BH₄⁸⁺ as a square pyramid: a lower bound from the local energy of a combination of Slater functions

An electron moves around these fixed nuclei, with positions (x, y, z) in bohr:
  1: charge 5 at (0, 0, 0.017)
  2: charge 1 at (0.566, 0, −0.543)
  3: charge 1 at (0, 0.566, −0.543)
  4: charge 1 at (−0.566, 0, −0.543)
  5: charge 1 at (0, −0.566, −0.543)
E is the ground-state energy. In atomic units, without the constant repulsion between the nuclei, H = −∇²/2 + V, where V is the sum over the nuclei of −(charge)/(distance from the nucleus). Write Δ for ∇².
A variational calculation with many Gaussians gives E ≈ −17.585 (computed). The task is to prove a lower bound without a basis set.

Terms that are alike share a coefficient, and are written as sums:
  Σ is over all the nuclei
  Σ_A is over nucleus 1
  Σ_B is over nuclei 2, 3, 4 and 5
  Σ_K is over the pairs (1, 2), (1, 3), (1, 4) and (1, 5), 0.80 apart
  Σ_L is over the pairs (2, 3), (2, 5), (3, 4) and (4, 5), 0.80 apart
  Σ_M is over the pairs (2, 4) and (3, 5), 1.1 apart
Inside a sum, a is the electron's distance from the first nucleus and b from the second. So |∇a| = 1 and Δa = 2/a, and c = ∇a·∇b is the cosine of the angle between the directions to the two nuclei. Also r² = x² + y² + z².

For a positive function P, which may have cusps but no kink across a surface, the local energy of φ = P is
  W = Hφ/φ = V − ΔP/(2P).
For any state ψ, integration by parts gives ⟨ψ|H − W|ψ⟩ = ∫|∇ψ − ψ∇φ/φ|²/2 ≥ 0, so E ≥ inf W (Barta's inequality). If P is a linear combination of fixed functions, W ≥ a given bound is one linear constraint on the coefficients for each point, so the best bound comes from linear programs, and needs no integrals. Only a few constraints are active. Adding a multiple of f to P changes W at the rate ((V − W)f − Δf/2)/P. The sum of these rates, weighted by the active constraints' Lagrange multipliers, is the rate at which the best bound starts to change, so it gives the coefficient's sign. The exception is an f that outgrows P far away, as a negative coefficient would then make P negative. Limits are for ε → 0⁺. Where W diverges, the constraint is that its leading coefficient is not negative, and the rates are those of that coefficient. The rates use the printed coefficients. Multipliers and optimized values are only computed. The multipliers add up to 1, apart from those where W diverges, and negligible ones are left out. “Proved” means that P > 0 and W ≥ the bound were verified for all configurations by interval arithmetic on boxes, with 1/r as a coordinate far away, and with each pole bounded through its coefficient. Proved bounds are rounded down, and the gaps and their percentages come from the bounds and E as printed.

Far away, W tends to −k²/2 if P falls off as exp(−kr), so the bound can only approach E if k ≤ √(−2E) ≈ 5.93. Start with equal orbitals on all the nuclei, P = Σ(exp(−5.5a)). At a nucleus, W has a pole with coefficient 5.5/P minus the charge. For one nucleus of each kind:
  nucleus 1: P ≈ 1.050, coefficient 0.238
  nucleus 2: P ≈ 1.039, coefficient 4.294
No pole is negative, and E ≥ −23.8 is proved, which leaves a gap of 6.2 to the computed E. W is lowest at (0, 0, −0.29), 0.31 from nucleus 1, which is constraint (1).

Each new term comes from a scan of simple ones, with exponents and constants sized from the variational calculation. Every candidate in turn is added, with all the coefficients roughly optimized, and is set aside if that fails or makes them very large. One of the rest is picked by how close its bound comes to the computed E, with a penalty for a long formula. The other candidates shown are sampled afterwards, favouring those that gain, but leaving out any that beat it or nearly tie. Pairs of the candidates shown are tried too, though some may be skipped. A pair is kept only if it looks clearly better than those tried that include the term picked and have no tiny coefficient. The search also tries dropping a term that it added earlier. These tries are reported only when they are adopted.

Round 1. About 90 candidates are tried for a term βf, including these:
  f = Σ_L(ab exp(−2.75a − 2.75b)), Δf = Σ_L((2a/b + 2b/a − 5.5a(2 + c) − 5.5b(2 + c) + 2c + 15.125ab(1 + c)) exp(−2.75a − 2.75b)). It outgrows P far away, so β ≥ 0.
  f = Σ_K(exp(−5.5a)/(1 + b)), Δf = Σ_K((−11/(a(1 + b)) + 30.25/(1 + b) − 2/(b(1 + b)²) + 11c/(1 + b)² + 2/(1 + b)³) exp(−5.5a)).
  f = Σ_L((a + b) exp(−2.75a − 2.75b)), Δf = Σ_L((2/a − 5.5(a + b)/a + 2/b − 5.5(a + b)/b − 11(1 + c) + 15.125(1 + c)(a + b)) exp(−2.75a − 2.75b)). It outgrows P far away, so β ≥ 0.
  f = Σ_A(exp(−5.5a)/(1 + a)), Δf = Σ_A((−11/(a(1 + a)) + 30.25/(1 + a) − 2/(a(1 + a)²) + 11/(1 + a)² + 2/(1 + a)³) exp(−5.5a)).
  f = Σ_M((a + b)² exp(−2.75a − 2.75b)), Δf = Σ_M((4(a + b)/a − 5.5(a + b)²/a + 4(a + b)/b − 5.5(a + b)²/b + 4(1 + c) − 22(1 + c)(a + b) + 15.125(1 + c)(a + b)²) exp(−2.75a − 2.75b)). It outgrows P far away, so β ≥ 0.
  f = Σ_A(exp(−10a)), Δf = Σ_A((100 − 20/a) exp(−10a)).
  f = Σ_K(b² exp(−5.5a)), Δf = Σ_K((6 − 11b²/a + 30.25b² − 22bc) exp(−5.5a)). It outgrows P far away, so β ≥ 0.
With all the coefficients optimized again:
  f | rate at (1) | best β | bound
  Σ_L(ab exp(−2.75a − 2.75b)) | 0.92 | 0.77 | −23.4
  Σ_K(exp(−5.5a)/(1 + b)) | 8.3 | 3.8 | −20.9
  Σ_L((a + b) exp(−2.75a − 2.75b)) | 1.9 | 0.16 | −23.6
  Σ_A(exp(−5.5a)/(1 + a)) | 0.66 | 3.1 | −23.3
  Σ_M((a + b)² exp(−2.75a − 2.75b)) | 1.5 | 0.34 | −23.5
  Σ_A(exp(−10a)) | −2.4 | −0.050 | −23.6
  Σ_K(b² exp(−5.5a)) | −10 | no gain (meaning under about 1% of what is left to gain)
Keep Σ_K(exp(−5.5a)/(1 + b)), so that P = Σ(exp(−5.5a)) + β Σ_K(exp(−5.5a)/(1 + b)).
With β = 4, E ≥ −20.9 is proved, which leaves a gap of 3.3.
At the optimum, the active constraint is:
  (1) (0, 0, −0.58), 0.57 from nuclei 2, 3, 4 and 5: multiplier 1

Round 2. About 90 candidates are tried for a term γf, including these:
  f = Σ_A(exp(−5.5a)/(1 + a)).
  f = Σ_K((b − a) exp(−5.5b)), Δf = Σ_K((−2/a + 2/b − 22 + 11a/b − 30.25a + 30.25b + 11c) exp(−5.5b)).
  f = Σ_K(ab exp(−2.75a − 2.75b)), Δf = Σ_K((2a/b + 2b/a − 5.5a(2 + c) − 5.5b(2 + c) + 2c + 15.125ab(1 + c)) exp(−2.75a − 2.75b)). It outgrows P far away, so γ ≥ 0.
  f = Σ_B(exp(−5.5a)/(1 + a)), Δf = Σ_B((−11/(a(1 + a)) + 30.25/(1 + a) − 2/(a(1 + a)²) + 11/(1 + a)² + 2/(1 + a)³) exp(−5.5a)).
  f = z² exp(−5.5√(0.2 + r²))/(0.2 + r²), Δf = (2/(0.2 + r²) − 38.5z²/((0.2 + r²)√(0.2 + r²)) − 14z²/(0.2 + r²)² + 30.25r²z²/(0.2 + r²)² + 27.5r²z²/((0.2 + r²)²√(0.2 + r²)) + 8r²z²/(0.2 + r²)³) exp(−5.5√(0.2 + r²)).
With all the coefficients optimized again:
  f | rate at (1) | best γ | bound
  Σ_A(exp(−5.5a)/(1 + a)) | −0.13 | −3.4 | −20.4
  Σ_K((b − a) exp(−5.5b)) | 1.5 | 0.97 | −19.3
  Σ_K(ab exp(−2.75a − 2.75b)) | 1.0 | 2.9 | −19.1
  Σ_B(exp(−5.5a)/(1 + a)) | −0.52 | −0.81 | −20.1
  z² exp(−5.5√(0.2 + r²))/(0.2 + r²) | 0.30 | 3.1 | −20.0
Keep Σ_K(ab exp(−2.75a − 2.75b)), so that P = Σ(exp(−5.5a)) + β Σ_K(exp(−5.5a)/(1 + b)) + γ Σ_K(ab exp(−2.75a − 2.75b)).
With γ = 3 and β = 3, E ≥ −19.07 is proved, which leaves a gap of 1.5.
At the optimum, the active constraints are:
  (1) (0, 0, 0.25), 0.23 from nucleus 1: multiplier 0.88
  (2) (0, 0, −0.38), 0.40 from nucleus 1: multiplier 0.12

Round 3. About 90 candidates are tried for a term δf, including these:
  f = Σ_K(b² exp(−5.5a)).
  f = Σ_M((a² − b²) exp(−15a) + (b² − a²) exp(−15b)), Δf = Σ_M((−90a + 30b²/a + 225a² − 225b² + 60bc) exp(−15a) + (30a²/b − 90b − 225a² + 60ac + 225b²) exp(−15b)).
  f = z exp(−10√(0.2 + r²)), Δf = (100r²z/(0.2 + r²) + 10r²z/((0.2 + r²)√(0.2 + r²)) − 50z/√(0.2 + r²)) exp(−10√(0.2 + r²)).
  f = Σ_M((a² − b²) exp(−10a) + (b² − a²) exp(−10b)), Δf = Σ_M((−60a + 20b²/a + 100a² − 100b² + 40bc) exp(−10a) + (20a²/b − 60b − 100a² + 40ac + 100b²) exp(−10b)).
With all the coefficients optimized again:
  f | rates at (1), (2) | weighted sum | best δ | bound
  Σ_K(b² exp(−5.5a)) | 4.1, −1.8 | 3.4 | 1.5 | −18.49
  Σ_M((a² − b²) exp(−15a) + (b² − a²) exp(−15b)) | 0.000017, 0.015 | 0.0018 | no gain
  z exp(−10√(0.2 + r²)) | 0.020, −0.015 | 0.016 | 270 | −18.63
  Σ_M((a² − b²) exp(−10a) + (b² − a²) exp(−10b)) | 0.0015, 0.18 | 0.023 | no gain
Keep Σ_K(b² exp(−5.5a)), so that P = Σ(exp(−5.5a)) + β Σ_K(exp(−5.5a)/(1 + b)) + γ Σ_K(ab exp(−2.75a − 2.75b)) + δ Σ_K(b² exp(−5.5a)).
With δ = 1.5, γ = 28 and β = 25, E ≥ −18.5 is proved, which leaves a gap of 0.92.
At the optimum, the active constraints are:
  (1) (0.15, 0.15, 0.13), 0.24 from nucleus 1: multiplier 0.602
  (2) (0, 0, −0.32), 0.34 from nucleus 1: multiplier 0.39
  (3) (0.49, 0, −0.48), 0.099 from nucleus 2: multiplier 0.008

Round 4. So far k = 5.5. Try other values in P = Σ(exp(−ka)) + β Σ_K(exp(−ka)/(1 + b)) + γ Σ_K(ab exp(−0.5ka − 0.5kb)) + δ Σ_K(b² exp(−ka)), optimizing the coefficients for each:
  k = 4.2: no bound
  k = 4.7: no bound
  k = 5.1: set aside (meaning that the optimization failed, or made a coefficient far larger)
  k = 5.5: −18.49
  k = 5.9: −19.09
So k stays at 5.5.

Round 5. About 80 candidates are tried for a term ηf, including these:
  f = Σ_K(exp(−4.4a − 1.1b)), Δf = Σ_K((−8.8/a − 2.2/b + 1.21(17 + 8c)) exp(−4.4a − 1.1b)).
  f = Σ_L(exp(−1.1a − 4.4b) + exp(−4.4a − 1.1b)), Δf = Σ_L((−2.2/a − 8.8/b + 1.21(17 + 8c)) exp(−1.1a − 4.4b) + (−8.8/a − 2.2/b + 1.21(17 + 8c)) exp(−4.4a − 1.1b)).
  f = Σ_K(exp(−7.5a − 7.5b)), Δf = Σ_K((−15/a − 15/b + 112.5(1 + c)) exp(−7.5a − 7.5b)).
  f = Σ_B(a exp(−15a)), Δf = Σ_B((2/a − 60 + 225a) exp(−15a)).
  f = z² exp(−10√(0.2 + r²)), Δf = (2 + 100r²z²/(0.2 + r²) + 10r²z²/((0.2 + r²)√(0.2 + r²)) − 70z²/√(0.2 + r²)) exp(−10√(0.2 + r²)).
  f = Σ_A(exp(−5.5a)/(0.3 + a)), Δf = Σ_A((−11/(a(0.3 + a)) + 30.25/(0.3 + a) − 2/(a(0.3 + a)²) + 11/(0.3 + a)² + 2/(0.3 + a)³) exp(−5.5a)).
  f = Σ_M(exp(−2.75a − 2.75b)), Δf = Σ_M((−5.5/a − 5.5/b + 15.125(1 + c)) exp(−2.75a − 2.75b)).
With all the coefficients optimized again:
  f | rates at (1), (2), (3) | weighted sum | best η | bound
  Σ_K(exp(−4.4a − 1.1b)) | 0.0030, 0.13, −0.0059 | 0.052 | 22 | −18.04
  Σ_L(exp(−1.1a − 4.4b) + exp(−4.4a − 1.1b)) | −0.050, −0.11, 6.7 | −0.019 | −0.48 | −18.48
  Σ_K(exp(−7.5a − 7.5b)) | −0.0024, −0.0011, 0.070 | −0.0013 | −18 | −18.47
  Σ_B(a exp(−15a)) | −0.000049, −0.0015, 0.64 | 0.0045 | no gain
  z² exp(−10√(0.2 + r²)) | −0.000071, 0.0011, −0.000075 | 0.00039 | 59 | −18.48
  Σ_A(exp(−5.5a)/(0.3 + a)) | −0.15, −0.17, −0.11 | −0.16 | −1.7 | −18.25
  Σ_M(exp(−2.75a − 2.75b)) | −0.0084, 0.024, 0.35 | 0.0071 | 4.0 | −18.48
Keep Σ_K(exp(−4.4a − 1.1b)), so that P = Σ(exp(−5.5a)) + β Σ_K(exp(−5.5a)/(1 + b)) + γ Σ_K(ab exp(−2.75a − 2.75b)) + δ Σ_K(b² exp(−5.5a)) + η Σ_K(exp(−4.4a − 1.1b)).
With η = 20, δ = 6, γ = 15 and β = 23, E ≥ −18.05 is proved, which leaves a gap of 0.47.
At the optimum, the active constraints are:
  (1) (0.1, 0.1, 0.07), 0.15 from nucleus 1: multiplier 0.64
  (2) (0, 0, −0.47), 0.49 from nucleus 1: multiplier 0.34
  (3) (0, 0.42, −0.52), 0.15 from nucleus 3: multiplier 0.02

Round 6. About 80 candidates are tried for a term ζf, including these:
  f = Σ_L(exp(−7.5a − 7.5b)), Δf = Σ_L((−15/a − 15/b + 112.5(1 + c)) exp(−7.5a − 7.5b)).
  f = Σ_L((a² − b²) exp(−15a) + (b² − a²) exp(−15b)), Δf = Σ_L((−90a + 30b²/a + 225a² − 225b² + 60bc) exp(−15a) + (30a²/b − 90b − 225a² + 60ac + 225b²) exp(−15b)).
  f = Σ_M(ab exp(−2.75a − 2.75b)), Δf = Σ_M((2a/b + 2b/a − 5.5a(2 + c) − 5.5b(2 + c) + 2c + 15.125ab(1 + c)) exp(−2.75a − 2.75b)).
  f = Σ_A(a² exp(−15a)), Δf = Σ_A((6 − 90a + 225a²) exp(−15a)).
With all the coefficients optimized again:
  f | rates at (1), (2), (3) | weighted sum | best ζ | bound
  Σ_L(exp(−7.5a − 7.5b)) | −0.000030, −0.0022, 0.026 | −0.00025 | no gain
  Σ_L((a² − b²) exp(−15a) + (b² − a²) exp(−15b)) | 0.000017, 0.0024, 0.99 | 0.021 | no gain
  Σ_M(ab exp(−2.75a − 2.75b)) | −0.0051, 0.019, −0.015 | 0.0029 | 58 | −17.86
  Σ_A(a² exp(−15a)) | 0.0017, −0.00048, −0.00018 | 0.00092 | 46 | −18.01
Keep Σ_M(ab exp(−2.75a − 2.75b)), so that P = Σ(exp(−5.5a)) + β Σ_K(exp(−5.5a)/(1 + b)) + γ Σ_K(ab exp(−2.75a − 2.75b)) + δ Σ_K(b² exp(−5.5a)) + η Σ_K(exp(−4.4a − 1.1b)) + ζ Σ_M(ab exp(−2.75a − 2.75b)).
With ζ = 60, η = 20, δ = 5.7, γ = −16.6 and β = 13.8, E ≥ −17.87 is proved, which leaves a gap of 0.29.

In all, P = Σ(exp(−5.5a)) + 13.8 Σ_K(exp(−5.5a)/(1 + b)) − 16.6 Σ_K(ab exp(−2.75a − 2.75b)) + 5.7 Σ_K(b² exp(−5.5a)) + 20 Σ_K(exp(−4.4a − 1.1b)) + 60 Σ_M(ab exp(−2.75a − 2.75b))
gives E ≥ −17.87. The gap is 1.6% of the binding energy, −E.